Closed-form bounds for a C₁₇H₁₃ radical with three hexagons in the Hubbard model

The molecule is C₁₇H₁₃, with the SMILES [CH2]C=Cc1ccc2ccc3ccccc3c2c1. Its 17 carbons, numbered in that order, have one π orbital each, and the 19 bonds are 1–2–…–17, 4–17, 7–16 and 10–15. The Hamiltonian is H = −t Σ hᵢⱼ + U Σ nᵢ↑nᵢ↓, where hᵢⱼ = Σσ (c†ᵢσ cⱼσ + h.c.) hops along a bond. Here t = 1 and U = 4, so energies are in units of t.

We bracket E₀, the lowest energy of this finite lattice model with 17 π electrons, from the bond graph and its spectrum. Working figures are rounded, while bounds come from interval arithmetic.

Bounds are rounded outwards (lower ones down, upper ones up), and working figures to the nearest. Gaps and percentages come from the printed bounds.

The graph is bipartite, with the nine atoms 1, 3, 5, 7, 9, 11, 13, 15 and 17 on one sublattice and eight on the other, so by Lieb's theorem the ground state has spin 1/2. Its adjacency matrix A has one zero eigenvalue, and the others are ±x, where y = x² solves y⁸ − 19y⁷ + 145y⁶ − 579y⁵ + 1319y⁴ − 1747y³ + 1304y² − 497y + 74 = 0. So x = 2.4530, 2.0491, 1.7053, 1.4142, 1.2808, 1.1035, 0.7693 and 0.6527. Dropping the repulsion gives E₀ ≥ −2Σx ≥ −22.856.

At half filling the repulsion equals 2Σ(nᵢ − 1)². Shared equally among each atom's bonds, it leaves 19 dimers, whose lowest states are singlets at w/2 − √(w²/4 + 4), with w the mean of 4/degree over the two ends.

degrees | bonds | w | energy ≥
1 and 2 | 1 | 3 | −1.0000
2 and 2 | 6 | 2 | −1.2361
2 and 3 | 9 | 5/3 | −1.3334
3 and 3 | 3 | 4/3 | −1.4416

These add up to −24.7420, worse than dropping the repulsion. Give each atom all of its repulsion and half of each hop. Its d neighbours act as one orbital with hopping √d/2, so that star's lowest energy is 1 − √(1 + d). With one of degree 1, 11 of degree 2 and five of degree 3, E₀ ≥ −0.4143 − 11×0.7321 − 5×1.0000 = −13.4674.

Langer and Mattis's bound splits H − 17 by spin, into two copies of Tσ + Σsᵢ(nᵢσ − ½), where Tσ is one spin's hopping and sᵢ = 2nᵢ,−σ − 1 = ±1 is conserved. With s the diagonal matrix of those signs, each is at least −½tr√(A² + 1 − (As + sA)). Changing sign on one sublattice reverses only the last term, so by concavity it can be dropped:
E₀ ≥ 17 − tr√(A² + 1) ≈ 17 − 2(2.6490 + 2.2801 + 1.9769 + 1.7320 + 1.6249 + 1.4892 + 1.2617 + 1.1942) − 1 = −12.4160, and the certified bound is E₀ ≥ −12.416.

For upper bounds, let the two spins fill the negative levels of −A with opposite staggered potentials ±Δ. At Δ = 1.5, with ω = √(x² + Δ²), each eigenvalue ±x contributes −x²/ω to the hopping energy and Δ/ω to the total staggered moment.

x | eigenvalues | ω | x²/ω | Δ/ω
2.4530 | 2 | 2.8753 | 2.0927 | 0.5217
2.0491 | 2 | 2.5395 | 1.6534 | 0.5907
1.7053 | 2 | 2.2711 | 1.2805 | 0.6605
1.4142 | 2 | 2.0615 | 0.9701 | 0.7276
1.2808 | 2 | 1.9724 | 0.8317 | 0.7605
1.1035 | 2 | 1.8622 | 0.6539 | 0.8055
0.7693 | 2 | 1.6858 | 0.3511 | 0.8898
0.6527 | 2 | 1.6359 | 0.2604 | 0.9169
0.0000 | 1 | 1.5000 | 0.0000 | 1.0000

The hopping energy is −16.1876, and the moment per atom is m = 0.74979. Each atom's double occupancy is (1 − mᵢ²)/4, and uneven moments only lower the total, so this spin-density wave's repulsion is at most 17(1 − m²) ≈ 7.4429, and E₀ ≤ −8.744. A self-consistent unrestricted determinant reaches −8.782, with |n↑ − n↓| = 0.88 (1), 0.78 (3), 0.77 (5, 6, 8, 9, 11, 17), 0.76 (2, 12, 13, 14), 0.68 (15, 16) and 0.67 (4, 7, 10) on the atoms in brackets.

A product of singlets puts the six-electron ground state on the hexagons {4, 5, 6, 7, 16, 17} and {10, 11, 12, 13, 14, 15} (at most −3.6687 each) and the two-electron one on 2–3 and 8–9 (2 − √8 = −0.8284 each), and leaves one electron on atom 1. The other five bonds average to zero, so E₀ ≤ −8.994.

With the product of singlets, −12.416 ≤ E₀ ≤ −8.994, a gap of 38% of that state's binding energy from separate atoms. The ground state is also a trial state at any other U′, with energy E₀ + (U′ − 4)D, where D = Σ⟨nᵢ↑nᵢ↓⟩. Langer and Mattis's bound is −20.961 at U′ = 0.5 and −5.803 at U′ = 12, so (−5.803 + 8.994)/8 ≤ D ≤ (−8.994 + 20.961)/3.5. The mean double occupancy D/17 therefore lies between 0.023 and 0.202.